Glauber dynamics of the Ising model with mixed couplings in a field on the three-leg tube

Every site of the three-leg tube (each site has 2 leg bonds and 2 rung bonds) has a spin + or −. A configuration's weight has a factor 6/5 per leg bond with equal spins, 3/5 per rung bond with equal spins and 2 per +. At rate 1 each site is redrawn given the rest. Bound the generator's least nonzero decay rate Δ, for all large periodic systems whose length is a multiple of 6 cells.

All bounds and ranges are rounded outwards (lower limits down, upper ones up). The percentage width comes from the printed bounds.

Dobrushin's bound. A one-site difference between two coupled copies heals at rate 1. It spreads to a neighbour no faster than its influence, the total variation by which it changes that neighbour's law. So Δ ≥ 1 − Σ influence. Throughout, outside neighbours are treated as independent, even if shared or adjacent, which only adds cases. A site's law, as one neighbour (the partner) changes, with one row for each value of its odds:
other neighbours | odds +:− without the partner | P(+) if the partner is +, − | influence (decimals rounded up)
leg bond:
leg +, rung ++ | 108:125 | 648/1273, 18/43 | 0.0905
leg +, rung +− | 12:5 | 72/97, 2/3 | 22/291
leg +, rung −− | 20:3 | 8/9, 50/59 | 22/531
leg −, rung ++ | 3:5 | 18/43, 1/3 | 11/129
leg −, rung +− | 5:3 | 2/3, 25/43 | 11/129
leg −, rung −− | 125:27 | 50/59, 625/787 | 0.0534
rung bond:
leg ++, rung + | 216:125 | 648/1273, 72/97 | 0.2333
leg ++, rung − | 24:5 | 72/97, 8/9 | 128/873
leg +−, rung + | 6:5 | 18/43, 2/3 | 32/129
leg +−, rung − | 10:3 | 2/3, 50/59 | 32/177
leg −−, rung + | 5:6 | 1/3, 25/43 | 32/129
leg −−, rung − | 125:54 | 25/43, 625/787 | 0.2128
With the largest influences rounded up, 1 − (2·0.0905 + 2·32/129) gives Δ ≥ 0.322.

Pairs. Minus the generator is a sum H of projectors hₓ = 1 − (conditional average over site x), which commute unless adjacent, so H² ≥ H + Σ{h,h′} over bonds. Also {h,h′} ≥ −c(h + h′), with c the two sites' maximal correlation given the rest. The largest distinct values:
bond | their odds without each other | joint weights | c²
leg | 108:125, 108:125 | [[11664,11250], [11250,15625]] | 0.00818
rung | 6:5, 6:5 | [[36,50], [50,25]] | 1600²/(86·75·86·75) = 1024/16641
So the largest c on each bond equals the largest influence, and this gains nothing on Dobrushin.

The coefficient of h may depend on the other sites, which h leaves alone. An exact check shows {h,h′} + ah + a′h′ ≥ 0 with these a, listed by the site's odds without its partner, for partner +, −:
leg bond: 108:125 → 0.11, 0.08; 125:27 → 0.06, 0.05; 12:5 → 0.09, 0.06; 20:3 → 0.08, 0.02; 3:5 → 0.11, 0.08; 5:3 → 0.1, 0.08
rung bond: 216:125 → 0.2, 0.31; 24:5 → 0.14, 0.23; 125:54 → 0.2, 0.27; 6:5 → 0.22, 0.3; 10:3 → 0.17, 0.27; 5:6 → 0.23, 0.27
Over its bonds, a site's a add up, for example, to 2·0.11 + 2·0.2 = 0.62 amid leg ++, rung ++; 2·0.09 + 0.31 + 0.14 = 0.63 amid leg ++, rung +−; 0.08 + 0.11 + 2·0.22 = 0.63 amid leg +−, rung ++; 0.06 + 0.1 + 0.3 + 0.17 = 0.63 amid leg +−, rung +−; 0.06 + 0.02 + 2·0.27 = 0.62 amid leg +−, rung −−; 2·0.08 + 2·0.23 = 0.62 amid leg −−, rung ++; 2·0.08 + 0.2 + 0.27 = 0.63 amid leg −−, rung +−; 2·0.05 + 2·0.27 = 0.64 amid leg −−, rung −−. The largest possible sum is 0.64, so Δ ≥ 0.36.

Clusters. A semidefinite program shares the products in H² among the bonds and the connected sets of k sites, so that each set's Σb{h,h′} + Σah is ≥ 0 for every boundary. Then Δ ≥ 1 − Σa, summed over the sets that contain a site.
k | shapes | boundary cases | Δ ≥ (each a constant) | Δ ≥ (each a depends on the neighbours) | unknowns in the latter | seconds
2 | 2 | 42 | 0.323 | 0.393 | 24 | 0.05
3 | 3 | 259 | 0.582 | 0.606 | 100 | 0.9
4 | 7 | 1645 | 0.589 | 0.610 | 273 | 39
Without the positive products of non-neighbours, k = 4 gives 0.608.

Upper bound. Δ ≤ ⟨H²⟩/⟨H⟩ for any test function. Take Σεₓuₓ, with u = 1, −1 on +, − and ε having phases in multiples of π/3 whose differences have mean cosine 1 on leg bonds and −1/2 on rung bonds (averaging over the pattern's symmetric images gives every such bond that mean). With dₓ = hₓuₓ, the ratio is 1 + 2Σ_bonds Re(ε*ε′)⟨dd′⟩/Σ_sites |ε|²⟨d²⟩. Each average lies between its extremes over all boundary conditions of a surrounding patch:
patch | ⟨d²⟩ | ⟨dd′⟩ leg | ⟨dd′⟩ rung | Δ ≤
8 sites (0.02 s) | 0.823 to 0.877 | −0.0714 to −0.0617 | 0.176 to 0.194 | 0.659
10 sites (0.03 s) | 0.844 to 0.862 | −0.0699 to −0.0642 | 0.183 to 0.19 | 0.639
14 sites (0.06 s) | 0.85 to 0.856 | −0.068 to −0.0668 | 0.185 to 0.187 | 0.628
20 sites (2 s) | 0.8528 to 0.8535 | −0.0675 to −0.0673 | 0.186 to 0.1863 | 0.625
Per cell, the last is 1 + (−6·0.0673 − 3·0.186)/(3·0.8535). So 0.610 ≤ Δ ≤ 0.625, a width of 2.4% of the upper bound.